Sharing out the kinetic energy in H₈⁷⁺ as a square antiprism

Nuclei 1–4 (charge 1) are at height z = 0.6, 1.05 from the z axis, at azimuths 0°, 90°, 180° and 270°; nuclei 5–8 (charge 1) are at height z = −0.6, 1.05 from the z axis, at azimuths 45°, 135°, 225° and 315°. They are held fixed. An electron in ℝ³, at distances r₁, …, r₈ from them, has H = −½Δ − 1/r₁ − … − 1/r₈ in atomic units. How well do fragments of fewer than 8 nuclei bound its ground energy E from below?

Bounds are rounded outwards (lower ones down, upper ones up). Gaps, and the percentages of them closed, come from the printed bounds.

The point group D₄d makes all 8 sites equivalent. The distances are
site | to 1 | to 2 | to 3 | to 4 | to 5 | to 6 | to 7 | to 8
1 | 0 | 1.48 | 2.1 | 1.48 | 1.44 | 2.28 | 2.28 | 1.44

If H is an average of Hamiltonians with charges on fewer sites, E is at least the average of their ground energies, since H's ground state is a trial state for each of these fragments. If each fragment's weight is shared among its images under D₄d, it's enough to match the total charge 8 on {1–8}. Single atoms do best with charge 8 each, which gives E ≥ −32. For more sites, a search with linear programs picks weights, and charges in steps of 0.5. Beyond pairs it skips some sets of sites, favouring the most spread out. Pairs are certified in spheroidal coordinates, larger fragments by Birman–Schwinger.

With nearest-neighbour pairs:
−½Δ − 4/r₁ − 4/r₅ (sites 1.44 apart) ≥ −11.00, weight 1
Its images average to H, so E ≥ −11.00.

With all pairs:
−½Δ − 4/r₁ − 4/r₆ (sites 2.28 apart) ≥ −9.78, weight 1
Its images average to H, so E ≥ −9.78.

With triples:
−½Δ − 2.5/r₁ − 2.5/r₂ − 2.5/r₇ (sites 1.48, 2.28, 2.28 apart) ≥ −6.30, weight 2/3
−½Δ − 3/r₁ − 3/r₂ − 3/r₇ ≥ −8.21, weight 1/3
The charges add up: (2/3)(7.5) + (1/3)(9) = 8 on {1–8}. So E ≥ −(2/3)(6.30) − (1/3)(8.21) ≥ −6.94.

With quadruples:
−½Δ − 2/r₁ − 2/r₃ − 2/r₅ − 2/r₇ (sites 2.1, 1.44, 2.28, 2.28, 1.44, 2.1 apart) ≥ −5.85, weight 1
Its images average to H, so E ≥ −5.85.

With quintuples:
−½Δ − 1.5/r₁ − 1.5/r₂ − 1.5/r₃ − 1.5/r₇ − 1.5/r₈ (sites 1.44 or more apart) ≥ −5.23, weight 4/5
−½Δ − 2/r₁ − 2/r₂ − 2/r₃ − 2/r₇ − 2/r₈ ≥ −7.41, weight 1/5
The charges add up: (4/5)(7.5) + (1/5)(10) = 8 on {1–8}. So E ≥ −(4/5)(5.23) − (1/5)(7.41) ≥ −5.67.

With sextuples:
−½Δ − 1/r₁ − 1.5/r₂ − 1.5/r₃ − 1/r₅ − 1.5/r₇ − 1.5/r₈ (sites 1.44 or more apart) ≥ −5.53, weight 1
Its images average to H, so E ≥ −5.53.

All 8 nuclei together, with 18 Sturmian shells each, give −5.3760 ≤ E ≤ −5.3748 in 2.1 s. Gaps are measured from −5.3748.
fragments | site sets tried | lower | gap/(−E) | previous gap closed | added time
atoms | 1 | −32 | 495% | – | –
nearest-neighbour pairs | 1 | −11.00 | 105% | 79% | 80 ms
all pairs | 4 | −9.78 | 82% | 22% | 0.2 s
triples | 4 | −6.94 | 29% | 64% | 15 s
quadruples | 4 | −5.85 | 8.8% | 70% | 10 s
quintuples | 4 | −5.67 | 5.5% | 38% | 14 s
sextuples | 4 | −5.53 | 2.9% | 47% | 10 s

By weight, the chosen pairs are 2.28 apart, against 1.79 over all 28 pairs. Searching again without one pair and its equivalents takes −9.78 to −9.94 for {1,6}. The pair bound lets each fragment choose its own state, with these uncertified moments:
state | ⟨−½Δ⟩ | ⟨1/r⟩ at 1–8
{1,6}, charges 4, 4 | 7.90 | 2.21
all 8 | 0.94 | 0.790
On average they pay 7.90 of kinetic energy for 17.7 of attraction, where the real state pays 0.94 for 6.3.

The nuclei repel by at least 16.33, so the −11.00 from nearest-neighbour pairs, unlike the atoms' bound, puts this geometry above −0.5, the energy of hydrogen and 7 distant bare nuclei.